How a Zeeman field on C4 polarizes the rest of sydnone

Sydnone, C₂H₂N₂O₂, is the planar ring O–N–NH–CH–C(O), numbered 1 to 5 in that order, with O6 on C5. The ring atoms lie on a circle in the yz plane, with z pointing from its centre to O1 and numbers increasing from +z towards +y, and outside bonds are radial. It has O1–N2 = 1.35, N2–N3 = 1.29, N3–C4 = 1.34, C4–C5 = 1.45, C5–O1 = 1.41, C5–O6 = 1.20, N–H = 1.01 and C–H = 1.09 Å. Ĥ is the Coulomb Hamiltonian of 8 π electrons (36 more are frozen) in 6 orbitals: π₁² π₂² π₃² π₄² of Hartree–Fock (RHF) in cc-pVDZ, and the 2 virtual π combinations closest to the STO-3G space. Its rounded integrals define a finite-basis problem, not the continuum one. Energies are in Eh, with totals counted from E(RHF) = −335.411 Eh. The Fock levels are π₁ −0.725 (32% on O1), π₂ −0.573 (38% on N3), π₃ −0.521 (41% on O6), π₄ −0.320 (42% on C4), π₅ 0.133 (35% on N2) and π₆ 0.311 (52% on C5). Percentages are uncertified weights of orbitals on atoms and, below, of vectors in excitations i → a of the RHF determinant (only the largest are listed).

ψ is the lowest of 105 ¹A′ states (in Cs), with energy E₀. Let O_b be the π spin S_z on atom b, in Löwdin-orthogonalized projections of the valence STO-3G functions. Adding −εO_a to Ĥ, where a is C4, changes ⟨O_b⟩ by εR_b to first order. Bound R_b, first when b is C5. Bounds are rounded outwards. Widths are taken from the printed bounds; other table entries, intermediate steps and diagnostics use unrounded values.

As an exception, the self-response's ratio to the uncoupled one comes from the printed numbers. Its range is rounded outwards.

R_b = 2⟨f|K⁻¹|g⟩, where K = Ĥ − E₀, and f and g are O_aψ and O_bψ, both triplets. An untimed diagonalization, then verified, supplies ψ and the gap in K ⪰ Δ for each symmetry in which f has a part:
symmetry | states | lowest state | Δ | f consists of | ‖f‖ | ‖g‖ | ⟨f, g⟩
³A′ | 105 | 92% π₄ → π₅ | 0.123 | 34% π₄ → π₆ and 32% π₄ → π₅ | 0.3844 | 0.3781 | −0.0317

For any x and y, with residuals r = f − Kx and s = g − Ky, J = ⟨f, y⟩ + ⟨x, s⟩ is off by ⟨r|K⁻¹|s⟩. As ‖2K⁻¹ − 1/Δ‖ ≤ 1/Δ, R_b lies in 2J + (⟨r, s⟩ ± ‖r‖‖s‖)/Δ (Barnsley–Robinson). With x = y = 0 this is (−0.03173 ± 0.3844×0.3781)/0.123 ≈ [−1.44, 0.93]. Taking x = f/ω, with f's mean excitation energy ω = 0.260, and y likewise, gives −0.1256 + (−0.006072 ± 0.2220×0.09690)/0.123 ≈ [−0.35, 0.00]. Later rows make J stationary in larger spaces: the span of O_cψ over all atoms c, or excitations of the determinant. Widths are relative to the uncertified R_b = −0.136.
x and y | dimension | ms | 2J | centre shift | ± | R_b | relative width | R_a
x = y = 0 | 0 | 0.9 | 0 | −0.258 | 1.182 | [−1.44, 0.93] | 1740% | [0.00, 2.41]
x ∝ f, y ∝ g | 1 | 0.9 | −0.126 | −0.049 | 0.175 | [−0.35, 0.00] | 257% | [1.13, 1.94]
span of all O_cψ | 5 | 1 | −0.13 | −0.019 | 0.125 | [−0.28, −0.02] | 191% | [1.36, 2.00]
singles | 8 | 1 | −0.116 | −0.103 | 0.717 | [−0.94, 0.50] | 1060% | [1.23, 3.39]
up to doubles | 42 | 1 | −0.109 | −0.128 | 0.639 | [−0.88, 0.41] | 949% | [1.31, 3.23]
up to triples | 90 | 1 | −0.1362 | −0.00059 | 0.00451 | [−0.1413, −0.1322] | 6.7% | [1.519, 1.541]

The 5 vectors made from the correlated ψ give an interval 5.0 times narrower than the 42 excitations of the determinant.

For all atoms, beside the uncertified sum over uncoupled RHF orbitals:
b | bonds from C4 | ⟨f, g⟩ | uncoupled | x ∝ f, y ∝ g | span of all O_cψ | up to triples | first of all the trial spaces to fix the sign
C4 | 0 | 0.1477 | 0.382 | [1.13, 1.94] | [1.36, 2.00] | [1.519, 1.541] | x ∝ f, y ∝ g
N3 | 1 | −0.0521 | −0.114 | [−0.44, −0.10] | [−0.33, −0.05] | [−0.1967, −0.1886] | x ∝ f, y ∝ g
C5 | 1 | −0.0317 | −0.064 | [−0.35, 0.00] | [−0.28, −0.02] | [−0.1413, −0.1322] | span of all O_cψ
O1 | 2 | 0.0024 | −0.007 | [−0.14, 0.15] | [−0.16, 0.08] | [−0.0369, −0.0285] | up to triples
N2 | 2 | −0.0600 | −0.175 | [−1.52, −0.51] | [−1.78, −0.97] | [−1.232, −1.208] | x ∝ f, y ∝ g
O6 | 2 | −0.0063 | −0.022 | [−0.14, 0.20] | [−0.05, 0.20] | [0.046, 0.058] | up to triples

Alternation of the sign with the number of bonds provably fails at O1 and N2. The uncoupled estimate has the wrong sign at O6. By the best bounds on R_a, the self-response is 3.97 to 4.04 times the uncoupled one.